A lower bound from overlapping impurity models for a C₁₂H₈ hydrocarbon with two squares and one heptagon in the Hubbard model

The molecule is C₁₂H₈, with the SMILES C=C1C=CC2=C3C=CC3=C2C=C1. Its 12 carbons, numbered in that order, have one π orbital each, and the 14 bonds are 1–2–…–12, 2–12, 5–10 and 6–9. The Hamiltonian is H = −t Σ hᵢⱼ + U Σ nᵢ↑nᵢ↓, where hᵢⱼ = Σσ (c†ᵢσ cⱼσ + h.c.) hops along a bond. Here t = 1 and U = 1, so energies are in units of t.

We bound E₀, the lowest energy of this finite lattice model with 12 π electrons, by writing H as small impurity models plus free electrons.

Bounds are rounded outwards (lower ones down, upper ones up). Gaps and their percentages come from the printed numbers.

The Hückel levels are −2.574, −1.943, −1.318, −1.287, −0.343, −0.334, 0.250, 0.590, 0.916, 1.506, 1.981 and 2.556, so 12 free electrons close a shell below a gap of 0.584. The best determinant found gives −12.597 and a Lanczos vector of spin 0 over 853,776 determinants gives E₀ ≤ −12.833. The difference, 0.236, serves as the correlation energy.

Let P be the spin-summed density matrix of free electrons at a temperature τ. For τ = 0.2, the best of seven tried for single atoms, the chemical potential is 0.01 and the occupations, each rounded from its full value, are over 1.99 (×4), 1.71, 1.70, 0.47, 0.11, 0.02 and under 0.01 (×3). In P, atom i is tied to just one other orbital, its bath fᵢ ∝ Σ Pᵢⱼcⱼ over j ≠ i. Since n↑n↓ = 0.5(n − 1)² + 0.5(n − 1), we take from H, for each atom, the two-orbital piece 0.5(nᵢ − 1)² − vΣσ(c†ᵢσfᵢσ + h.c.) + a(nᵢ − 1) + b(Σσ f†ᵢσfᵢσ − 1), with fᵢ normalized. What remains has no interaction, and the lowest energies of all the parts add up to a lower bound, although the fᵢ overlap. A piece's lowest energy is taken over all electron numbers. Below, fᵢ is row i of 100P, rounded and without its smallest entries, for the first of the equivalent atoms; v, a and b are tuned; and the slack is the piece's mean in the symmetry-averaged trial state less its bound.

atoms | fᵢ ∝ | v | a | b | energy ≥ | slack
1 | 71c₂ − 24c₄ − 24c₁₁ + 9c₆ − 9c₇ − 9c₈ + 9c₉ + 5c₅ + 5c₁₀ − 3c₃ − 3c₁₂ | 0.15 | 0.14 | 0.1 | −0.1446 | 0.051
2 | 71c₁ + 47c₃ + 47c₁₂ − 10c₅ − 10c₁₀ + 4c₆ + 4c₉ | 0.5 | 0.43 | 0.44 | −0.7809 | 0.021
3, 12 | 72c₄ + 47c₂ − 19c₆ + 18c₈ − 12c₁₁ − 10c₁₀ + 5c₁₂ − 4c₇ + 4c₉ − 3c₁ | 0.24 | 0.2 | 0.19 | −0.2913 | 0.035
4, 11 | 72c₃ + 53c₅ − 24c₁ − 15c₉ − 12c₁₂ − 7c₁₁ + 5c₁₀ | 0.32 | 0.2 | 0.2 | −0.4371 | 0.027
5, 10 | 56c₆ + 53c₄ + 41c₁₀ − 34c₈ − 10c₂ − 10c₁₂ + 5c₁ + 5c₁₁ | 0.33 | 0.26 | 0.28 | −0.4559 | 0.032
6, 9 | 57c₇ + 56c₅ + 22c₉ − 19c₃ − 15c₁₁ + 9c₁ + 4c₂ + 4c₁₂ | 0.2 | 0.14 | 0.15 | −0.2218 | 0.051
7, 8 | 57c₆ + 56c₈ − 34c₁₀ + 18c₁₂ − 9c₁ − 4c₃ | 0.22 | 0.13 | 0.12 | −0.2561 | 0.042

The 12 pieces add up to at least −4.2499. H's one-body matrix less theirs has eigenvalues e = −2.425, −1.814, −1.135, −1.118, −0.256, −0.253, −0.248 (twice), −0.191, 0.523, 0.700 and 1.614, and the remainder is Σ e(n − 1) over those orbitals. With 12 electrons Σ e(n − 1) is at least −9.151, so E₀ ≥ −9.151 − 4.2499 = −13.4009. The 12 pieces' slacks add up to 0.446, which is 79% of the 0.5679 between this and the upper bound. The pieces take so much hopping that the gap at the Fermi level shrinks from 0.584 to almost nothing in the remainder.

With P unrounded, τ sets how far the baths reach. A piece can also be a bond with its baths (orthogonalized to it and each other), any one-body terms and tuned shares of U. Each bound is found and verified in about 0.3 s for atoms and 2.0 s for bonds, and gaps are shares of the correlation energy.

τ | neighbours' share of Σ Pᵢⱼ², i ≠ j | E₀ ≥ from 12 atoms | gap | E₀ ≥ from 14 bonds | gap
0.1 | 82% | −13.457 | 264% | −13.003 | 72%
0.2 | 87% | −13.375 | 230% | −13.057 | 95%
0.3 | 91% | −13.403 | 242% | −13.074 | 102%
0.5 | 95% | −13.614 | 331% | −13.083 | 106%
0.7 | 98% | −13.774 | 399% | −13.109 | 117%
1 | 99% | −13.908 | 456% | −13.148 | 133%
2 | 99.9% | −14.051 | 516% | −13.208 | 159%

At τ = 0.1, the 21 connected triples with their baths (up to six orbitals, 84 s) give E₀ ≥ −12.895, a gap of 26%. Without baths, the bounds and gaps are −15.595 (1170%) for atoms, −14.790 (829%) for bonds, −14.042 (512%) for triples and −13.412 (245%) for connected sets of four. At best, −12.895 ≤ E₀ ≤ −12.833. At other U, the best of those temperatures give:

U | best determinant | E₀ ≤ | τ | E₀ ≥ from atoms | gap | τ | E₀ ≥ from bonds | gap
0.5 | −14.097 | −14.156 | 0.1 | −14.333 | 300% | 0.1 | −14.208 | 88%
2 | −9.672 | −10.541 | 0.5 | −11.867 | 153% | 0.7 | −11.055 | 59%
4 | −5.901 | −7.314 | 1 | −9.462 | 152% | 1 | −8.063 | 53%
8 | −3.164 | −4.279 | 2 | −6.266 | 178% | 2 | −4.877 | 54%